Stark shift of 2-fluorothiophenol at 50 kV/cm

Treat 2-fluorothiophenol (SMILES Fc1ccccc1S), with the dihedral C(also bonded to C and F)–C–S–H near 0°, as a rigid rotor with principal axes a, b and c, ignoring nuclear spin and any torsion or inversion (whose tunnelling can average away a component of a real dipole). Its calculated dipole (B3LYP/def2-SVPD) is 1.35 D along the a axis and 0.35 D along the b axis. With no angular momentum about the field, a state is a function of the field's direction n = (x, y, z) in the frame (a, b, c). In GHz, with its rounded rotational constants, a coupling of 0.5034 per D·kV/cm and L = −i n×∇ on the unit sphere,

H = 2.87 L_x² + 1.54 L_y² + L_z² − 34x − 8.8y.

Bound its lowest eigenvalue E, and how well 50 kV/cm orients the dipole. All claims are about this model, not about experiment.

Bounds, including derived ones and any figure marked "at least", are rounded outwards (lower ones down, upper ones up), and the field term's minimum is rounded down. Gaps and percentages come from the printed bounds.

The field term alone gives E ≥ −35.1204. To use the kinetic energy, take Barta's bound E ≥ min Hψ/ψ with ψ = exp(k·n). The linear part of this local energy is (2.54k_x − 34)x + (3.87k_y − 8.8)y, when k_z = 0, and the rest is −2.87(n×k)_x² − 1.54(n×k)_y² − (n×k)_z². Cancelling the linear part, with k ≈ (13.4, 2.27, 0), proves E ≥ −291, worse than before. The better choice k = (3, 0.7, 0) has

Hψ/ψ ≈ −26.38x − 6.091y − 0.49x² + 4.2xy − 9y² − 15.266z².

Add 15.27(x² + y² + z² − 1), which is zero, and complete the squares:

14.78(x + 0.1421y − 0.8924)² + 5.972(y − 0.1962)² + 0.0037z² − 27.271.

Done in exact fractions, this gives E ≥ −27.28.

From above, k = (3.6, 0.8, 0) has |⟨n⟩| = coth 2|k| − 1/(2|k|) = 0.8644192, with |k| = 3.687818, and energy (0.8644192/3.687818)(1.27·3.6² + 1.935·0.8² − 34·3.6 − 8.8·0.8). Hence E ≤ −26.192.

For a convergent ladder, keep the spherical harmonics up to J, and within the rest replace the field term by its minimum, about −35.1204. That lowers H and leaves only shell J + 1 coupled; higher shells lie above 1(J + 2)(J + 3) − 35.1204. At J = 0 the coupled levels solve E = −34²/[3(−32.58 − E)] − 8.8²/[3(−31.25 − E)], the rest of shell 1 lies at −30.71, and the bound is the least of all these.

J | lower | Ritz (upper) | gap/|E| | time
0 | −43 | 0 | 164% | 7 ms
1 | −39 | −19 | 76% | 7 ms
2 | −32.5 | −24.4 | 31% | 6 ms
3 | −27.4 | −25.8 | 6.1% | 7 ms
4 | −26.30 | −26.19 | 0.42% | 9 ms
5 | −26.2368 | −26.2309 | 0.022% | 9 ms
6 | −26.23414 | −26.23389 | 0.00095% | 10 ms
7 | −26.234046 | −26.234038 | 3.0×10⁻⁵% | 10 ms
8 | −26.234044 | −26.234043 | 3.8×10⁻⁶% | 20 ms

So the exponentials miss E by 4.0% from below and 0.16% from above, and the ladder passes them at J = 4 and J = 5. Second-order perturbation theory, −(34²/2.54 + 8.8²/3.87)/3 = −158, is too low by at least 130. Harmonic libration about the field, with quanta 8.381 and 10.68, gives half their sum less 35.1204, or −25.59, too high by at least 0.64. Taken alone, the dipole along a gives [−25.377, −25.376] and the dipole along b gives [−4.0239, −4.0238]; their sum is too low by at least 3.1.

E is concave in the field, and its slope against the relative field is −√(34² + 8.8²)⟨cos⟩, for the angle between dipole and field. At 49.5 and 50.5 kV/cm it is at least −25.93073 and −26.5376, against at most −26.23404 midway. So (−25.93073 + 26.23404)/0.01 ≤ √(34² + 8.8²)⟨cos⟩ ≤ (−26.23404 + 26.5376)/0.01, and for 2-fluorothiophenol ⟨cos⟩ lies in [0.86362, 0.86435]. The last Ritz state has ⟨n⟩ = (0.843, 0.193, 0), uncertified, for a dipole along (0.968, 0.251, 0). The next eigenvalue of this H, 2.54 above E without a field, lies in [−16.28535, −16.28534] by the last row's matrices, which is 9.94869 to 9.94871 above it.

Gaps and ratios use the printed bounds unless stated. Intermediate decimals and uncertified values are each rounded from full precision. The comparisons with E use the table's best bounds, which are tighter than the worked exponentials'.